A local energy with a node for a quadratic-plus-sextic potential in four dimensions

(a) A particle in four dimensions has H = −∇² + V with V = r⁶/4 − r²/2 (ħ²/2m = 1). E₀ < E₁ < … are its levels with angular momentum ℓ = 2. Bound the excited level E₁.
(b) As in (a), with V = r⁶/4 − 4r².

Bounds are rounded outwards (lower ones down, upper ones up). Gaps and percentages come from the rounded numbers as printed.

(a) Writing ψ = r²Yf(r), with Y a spherical harmonic, makes f a radial function in 8 dimensions, with ∇²f = f″ + 7f′/r and weight r⁷.

Let ξ = P exp(−∫W dr) have one node. States that vanish at ξ's node form a subspace of codimension one, on which Barta's argument works on each side, so E₁ ≥ inf U with U = Hξ/ξ = V + div W − W² + (2WP′ − ∇²P)/P and div W = W′ + 7W/r. W is chosen to cancel the pole, and primes mean d/dr.

Take P = r² − 2 and W = 2r. Then
  2WP′ − ∇²P = 8r² − 16 = 8(r² − 2)
  V + div W − W² = r⁶/4 − 9r²/2 + 16
  U = r⁶/4 − 9r²/2 + 24
  U − 133/8 = r⁶/4 − 9r²/2 + 59/8 = (r² − 5/2)²(r²/4 + 31/32) + (9/32)(r² − 13/6)² ≥ 0
so E₁ ≥ 133/8 > 16.62.

Take P = r² − 28/15 and W = r³/3 + 479r/315. Then
  2WP′ − ∇²P = 4r⁴/3 + 1916r²/315 − 16 = (4r²/3 + 60/7)(r² − 28/15)
  V + div W − W² = 5r⁶/36 − 958r⁴/945 + 103393r²/198450 + 3832/315
  U = 5r⁶/36 − 958r⁴/945 + 367993r²/198450 + 6532/315
  U − 311/15 = (5/36)r²(r² − 1916/525)² + 493r²/110250 + 1/315 ≥ 0
so E₁ ≥ 311/15 > 20.73.

Upper bound. The eigenvalues of H on any two-dimensional subspace, its Ritz values, lie above E₀ and E₁ in turn. Take φ = r e^(−3r²/2) and the orthogonal χ = (r² − 5/3)φ. Matrix elements are taken as (g, Hh) = ∫(g′h′ + Vgh). Averaging over the normalized φ², ⟨rⁿ⁺²⟩/⟨rⁿ⟩ = (n + 10)/6, so ⟨1/r²⟩ = 3/4, ⟨r²⟩ = 5/3, ⟨r⁴⟩ = 10/3, ⟨r⁶⟩ = 70/9, ⟨r⁸⟩ = 560/27 and ⟨r¹⁰⟩ = 560/9. Then
  (φ, Hφ) = ⟨r⁶/4 + 17r²/2 − 6 + 1/r²⟩ = 35/18 + 85/6 − 6 + 3/4 = 391/36
  (φ, Hχ) = ⟨r⁸/4 − 5r⁶/12 + 17r⁴/2 − 157r²/6 + 13 − 5/(3r²)⟩ = 140/27 − 175/54 + 85/3 − 785/18 + 13 − 5/4 = −19/12
  (χ, Hχ) = ⟨r¹⁰/4 − 5r⁸/6 + 331r⁶/36 − 139r⁴/3 + 1307r²/18 − 80/3 + 25/(9r²)⟩ = 140/9 − 1400/81 + 11585/162 − 1390/9 + 6535/54 − 80/3 + 25/12 = 3815/324
  ‖χ‖² = ⟨r⁴ − 10r²/3 + 25/9⟩ = 10/3 − 50/9 + 25/9 = 5/9
The Ritz values solve (E − 391/36)(E − 763/36) = 361/80, so E₀ ≤ 577/36 − √((31/6)² + 361/80) < 10.45 and E₁ ≤ 577/36 + √((31/6)² + 361/80) < 21.62.

So 20.73 ≤ E₁ ≤ 21.62, a gap of 8.2% of the spacing E₁ − E₀ (10.9). Numerically (uncertified) E₁ ≈ 21.313. On the same scale the lower bounds 16.62 and 20.73 miss it by 43% and 5.3%, and the upper by 2.8%.

(b) Take P = r² − 2 and W = 2r. Then
  2WP′ − ∇²P = 8r² − 16 = 8(r² − 2)
  V + div W − W² = r⁶/4 − 8r² + 16
  U = r⁶/4 − 8r² + 24
  U − 6 = r⁶/4 − 8r² + 18 = (1/4)r²(r² − 4)² + 2(r² − 3)² ≥ 0
so E₁ ≥ 6.

Take P = r² − 7/3 and W = 5r³/12 + 187r/252. Then
  2WP′ − ∇²P = 5r⁴/3 + 187r²/63 − 16 = (5r²/3 + 48/7)(r² − 7/3)
  V + div W − W² = 11r⁶/144 − 935r⁴/1512 − 24385r²/63504 + 374/63
  U = 11r⁶/144 − 935r⁴/1512 + 81455r²/63504 + 806/63
  U − 806/63 = 11r⁶/144 − 935r⁴/1512 + 81455r²/63504 = (11/144)r²(r² − 85/21)² + 55r²/1764 ≥ 0
so E₁ ≥ 806/63 > 12.79.

Upper bound. Take φ = r² e^(−3r²/2) and the orthogonal χ = (r² − 2)φ. Averaging over the normalized φ², ⟨rⁿ⁺²⟩/⟨rⁿ⟩ = (n + 12)/6, so ⟨1/r²⟩ = 3/5, ⟨r²⟩ = 2, ⟨r⁴⟩ = 14/3, ⟨r⁶⟩ = 112/9, ⟨r⁸⟩ = 112/3 and ⟨r¹⁰⟩ = 1120/9. Then
  (φ, Hφ) = ⟨r⁶/4 + 5r² − 12 + 4/r²⟩ = 28/9 + 10 − 12 + 12/5 = 158/45
  (φ, Hχ) = ⟨r⁸/4 − r⁶/2 + 5r⁴ − 28r² + 32 − 8/r²⟩ = 28/3 − 56/9 + 70/3 − 56 + 32 − 24/5 = −106/45
  (χ, Hχ) = ⟨r¹⁰/4 − r⁸ + 6r⁶ − 44r⁴ + 108r² − 80 + 16/r²⟩ = 280/9 − 112/3 + 224/3 − 616/3 + 216 − 80 + 48/5 = 392/45
  ‖χ‖² = ⟨r⁴ − 4r² + 4⟩ = 14/3 − 8 + 4 = 2/3
The Ritz values solve (E − 158/45)(E − 196/15) = 5618/675, so E₀ ≤ 373/45 − √((43/9)² + 5618/675) < 2.71 and E₁ ≤ 373/45 + √((43/9)² + 5618/675) < 13.88.

So 12.79 ≤ E₁ ≤ 13.88, a gap of 10% of the spacing E₁ − E₀ (10.7). Numerically (uncertified) E₁ ≈ 13.324. On the same scale the lower bounds 6.00 and 12.79 miss it by 68% and 5.0%, and the upper by 5.2%.